Four particles on a line with contact forces, of masses 3, 1, 3 and 1

In the 1D continuum (ħ = 1), four particles with masses 3, 1, 3 and 1 have
H = p₁²/6 + p₂²/2 + p₃²/6 + p₄²/2 − 4δ(x₁₂) − 2δ(x₁₃) − δ(x₁₄) − δ(x₂₃) − 4δ(x₂₄).
E is the bottom of the spectrum at zero total momentum, with no exchange symmetry imposed. Here xᵢⱼ = xᵢ − xⱼ.

Final and intermediate bounds are rounded outwards (lower ones down, upper ones up). Percentage gaps come from the printed bounds.

1. Pairs. If the momentum k is conjugate to a separation x, the lowest level of ak² − gδ(x) is −g²/(4a). A sum of such terms is at least the sum of their minima, and repulsions can be dropped. If each particle splits its kinetic energy equally among its attractive pairs, they get a = 2/9, 5/36, 11/36, 1/4, 5/12, and E ≥ −(16/(2/9) + 4/(5/36) + 1/(11/36) + 1/(1/4) + 16/(5/12))/4 = −2014/55 ≥ −36.62.

2. Local energy. The kinks of ψ = exp(−(1/4)(12|x₁₂| + 12|x₁₃| + 3|x₁₄| + 3|x₂₃| + 8|x₂₄|)) cancel every δ. With the particles in a given order, ψ decays along each gap at a rate that sums the coefficients across it. Let Q = Σ (change of rate at a particle)²/(its mass). With rates in units of 1/4, Hψ/ψ = −(1/32)Q. Up to symmetry the orders are
1234: rates 27, 26, 11; Q = 27²/3 + 1² + 15²/3 + 11² = 440
1243: rates 27, 26, 15; Q = 27²/3 + 1² + 11² + 15²/3 = 440
1324: rates 27, 18, 11; Q = 27²/3 + 9²/3 + 7² + 11² = 440
1342: rates 27, 18, 23; Q = 27²/3 + 9²/3 + 5² + 23² = 824
1423: rates 27, 32, 15; Q = 27²/3 + 5² + 17² + 15²/3 = 632
1432: rates 27, 32, 23; Q = 27²/3 + 5² + 9²/3 + 23² = 824
2134: rates 23, 26, 11; Q = 23² + 3²/3 + 15²/3 + 11² = 728
2143: rates 23, 26, 15; Q = 23² + 3²/3 + 11² + 15²/3 = 728
2314: rates 23, 32, 11; Q = 23² + 9²/3 + 21²/3 + 11² = 824
2413: rates 23, 18, 15; Q = 23² + 5² + 3²/3 + 15²/3 = 632
3124: rates 15, 18, 11; Q = 15²/3 + 3²/3 + 7² + 11² = 248
3214: rates 15, 32, 11; Q = 15²/3 + 17² + 21²/3 + 11² = 632
By Barta's inequality a worst order, 1342, gives E ≥ −(1/32)·824 = −25.75.

3. The same ψ as a trial state. An order's weight is its relative multiplicity (1 unless marked) over the product of its rates:
Σ weights = 1/7722 + 1/10530 + 1/5346 + 1/11178 + 1/12960 + 1/19872 + 1/6578 + 1/8970 + 1/8096 + 1/6210 + 1/2970 + 1/5280 ≤ 0.0017027,
Σ weights·Q = 440/7722 + 440/10530 + 440/5346 + 824/11178 + 632/12960 + 824/19872 + 728/6578 + 728/8970 + 824/8096 + 632/6210 + 248/2970 + 632/5280 ≥ 0.94359,
so E ≤ −(1/32)·0.94359/0.0017027 ≤ −17.31.

Result: −25.75 ≤ E ≤ −17.31. Relative to the trial state's total binding, 17.31, the gaps are 112% (equal shares) and 48.8% (local energy). Orders equivalent to 1342 hold 5.3% of ψ², and those equivalent to 3124, with the largest weight, hold 19.8%.

The same argument bounds each pair of fragments. Their largest Q add up to one of these values, each shown for one split:
234 and 1: 11² + 3²/3 + 8² = 188
134 and 2: 15²/3 + 12²/3 + 3² = 132
124 and 3: 20² + 9²/3 + 11² = 548
123 and 4: 24²/3 + 9²/3 + 15² = 444
34 and 12: 12²/3 + 12² = 192
24 and 13: 8² + 8² + 12²/3 + 12²/3 = 224
23 and 14: 3² + 3²/3 + 3²/3 + 3² = 24
So the break-up threshold is at least −(1/32)·548 ≥ −17.13, and the cluster is bound by at least 0.18.

Second case. Four particles with masses 3, 1, 1 and 3 have
H = p₁²/6 + p₂²/2 + p₃²/2 + p₄²/6 − 2δ(x₁₂) − 4δ(x₁₃) − 3δ(x₃₄).

1. Pairs. If each particle splits its kinetic energy equally among its attractive pairs, they get a = 7/12, 1/3, 5/12, and E ≥ −(4/(7/12) + 16/(1/3) + 9/(5/12))/4 = −669/35 ≥ −19.12.

2. Local energy. The kinks of ψ = exp(−(3/4)(2|x₁₂| + 4|x₁₃| + 3|x₃₄|)) cancel every δ. With rates in units of 3/4, Hψ/ψ = −(9/32)Q. Up to symmetry the orders are
1234: rates 6, 4, 3; Q = 6²/3 + 2² + 1² + 3²/3 = 20
1243: rates 6, 4, 7; Q = 6²/3 + 2² + 3²/3 + 7² = 68
1324: rates 6, 5, 3; Q = 6²/3 + 1² + 2² + 3²/3 = 20
1342: rates 6, 5, 2; Q = 6²/3 + 1² + 3²/3 + 2² = 20
1423: rates 6, 9, 7; Q = 6²/3 + 3²/3 + 2² + 7² = 68
1432: rates 6, 9, 2; Q = 6²/3 + 3²/3 + 7² + 2² = 68
2134: rates 2, 4, 3; Q = 2² + 2²/3 + 1² + 3²/3 = 28/3
2143: rates 2, 4, 7; Q = 2² + 2²/3 + 3²/3 + 7² = 172/3
2314: rates 2, 9, 3; Q = 2² + 7² + 6²/3 + 3²/3 = 68
2413: rates 2, 5, 7; Q = 2² + 3²/3 + 2²/3 + 7² = 172/3
3124: rates 7, 5, 3; Q = 7² + 2²/3 + 2² + 3²/3 = 172/3
3214: rates 7, 9, 3; Q = 7² + 2² + 6²/3 + 3²/3 = 68
By Barta's inequality a worst order, 1243, gives E ≥ −(9/32)·68 = −153/8 ≥ −19.13.

3. The same ψ as a trial state.
Σ weights = 1/72 + 1/168 + 1/90 + 1/60 + 1/378 + 1/108 + 1/24 + 1/56 + 1/54 + 1/70 + 1/105 + 1/189 = 1/6 ≤ 0.16667,
Σ weights·Q = 20/72 + 68/168 + 20/90 + 20/60 + 68/378 + 68/108 + (28/3)/24 + (172/3)/56 + 68/54 + (172/3)/70 + (172/3)/105 + 68/189 = 58/9 ≥ 6.4444,
so E ≤ −(9/32)·6.4444/0.16667 ≤ −10.87.

Result: −19.12 ≤ E ≤ −10.87. Relative to the trial state's total binding, 10.87, the gaps are 75.9% (equal shares) and 76.0% (local energy). Orders equivalent to 1243 hold 3.6% of ψ², and those equivalent to 2134, with the largest weight, hold 25.0%.

The same argument bounds each pair of fragments. Their largest Q add up to one of these values, each shown for one split:
234 and 1: 3² + 3²/3 = 12
134 and 2: 4²/3 + 3²/3 + 7² = 172/3
124 and 3: 2²/3 + 2² = 16/3
123 and 4: 6²/3 + 2² + 4² = 32
34 and 12: 3² + 3²/3 + 2²/3 + 2² = 52/3
24 and 13: 4²/3 + 4² = 64/3
23 and 14: 0
So the break-up threshold is at least −(9/32)·(172/3) ≥ −16.13, which is too low for −10.87 to prove binding.

Third case. Four particles with masses 3, 3, 1 and 1 have
H = p₁²/6 + p₂²/6 + p₃²/2 + p₄²/2 − 4δ(x₁₂) − 2δ(x₁₃) + δ(x₁₄) − 2δ(x₂₄) − 3δ(x₃₄).

1. Pairs. If each particle splits its kinetic energy equally among its attractive pairs, they get a = 1/6, 1/3, 1/3, 1/2, and E ≥ −(16/(1/6) + 2·4/(1/3) + 9/(1/2))/4 = −34.5.

2. Local energy. The kinks of ψ = exp(−(3/4)(8|x₁₂| + 2|x₁₃| − |x₁₄| + 2|x₂₄| + 2|x₃₄|)) cancel every δ. With rates in units of 3/4, Hψ/ψ = −(9/32)Q. Up to symmetry the orders are
1234: rates 9, 3, 3; Q = 9²/3 + 6²/3 + 3² = 48
1243: rates 9, 3, 4; Q = 9²/3 + 6²/3 + 1² + 4² = 56
1324: rates 9, 9, 3; Q = 9²/3 + 6²/3 + 3² = 48
1342: rates 9, 9, 10; Q = 9²/3 + 1² + 10²/3 = 184/3
1423: rates 9, 14, 4; Q = 9²/3 + 5² + 10²/3 + 4² = 304/3
1432: rates 9, 14, 10; Q = 9²/3 + 5² + 4² + 10²/3 = 304/3
2134: rates 10, 3, 3; Q = 10²/3 + 7²/3 + 3² = 176/3
2143: rates 10, 3, 4; Q = 10²/3 + 7²/3 + 1² + 4² = 200/3
2314: rates 10, 14, 3; Q = 10²/3 + 4² + 11²/3 + 3² = 296/3
2413: rates 10, 9, 4; Q = 10²/3 + 1² + 5²/3 + 4² = 176/3
3124: rates 4, 9, 3; Q = 4² + 5²/3 + 6²/3 + 3² = 136/3
3214: rates 4, 14, 3; Q = 4² + 10²/3 + 11²/3 + 3² = 296/3
By Barta's inequality a worst order, 1423, gives E ≥ −(9/32)·(304/3) = −28.5.

3. The same ψ as a trial state.
Σ weights = 1/81 + 1/108 + 1/243 + 1/810 + 1/504 + 1/1260 + 1/90 + 1/120 + 1/420 + 1/360 + 1/108 + 1/168 = 169/2430 ≤ 0.069548,
Σ weights·Q = 48/81 + 56/108 + 48/243 + (184/3)/810 + (304/3)/504 + (304/3)/1260 + (176/3)/90 + (200/3)/120 + (296/3)/420 + (176/3)/360 + (136/3)/108 + (296/3)/168 = 5198/1215 ≥ 4.2781,
so E ≤ −(9/32)·4.2781/0.069548 ≤ −17.30.

Result: −28.5 ≤ E ≤ −17.30. Relative to the trial state's total binding, 17.30, the gaps are 99.4% (equal shares) and 64.7% (local energy). Orders equivalent to 1423 hold 2.9% of ψ², and those equivalent to 1234, with the largest weight, hold 17.8%.

The same argument bounds each pair of fragments. Their largest Q (0 for one without attraction) add up to one of these values, each shown for one split:
234 and 1: 2²/3 + 2² + 4² = 64/3
134 and 2: 1²/3 + 3² + 4² = 76/3
124 and 3: 10²/3 + 9²/3 + 1² = 184/3
123 and 4: 10²/3 + 8²/3 + 2² = 176/3
34 and 12: 2² + 2² + 8²/3 + 8²/3 = 152/3
24 and 13: 2²/3 + 2² + 2²/3 + 2² = 32/3
23 and 14: 0
So the break-up threshold is at least −(9/32)·(184/3) = −17.25, and the cluster is bound by at least 0.05.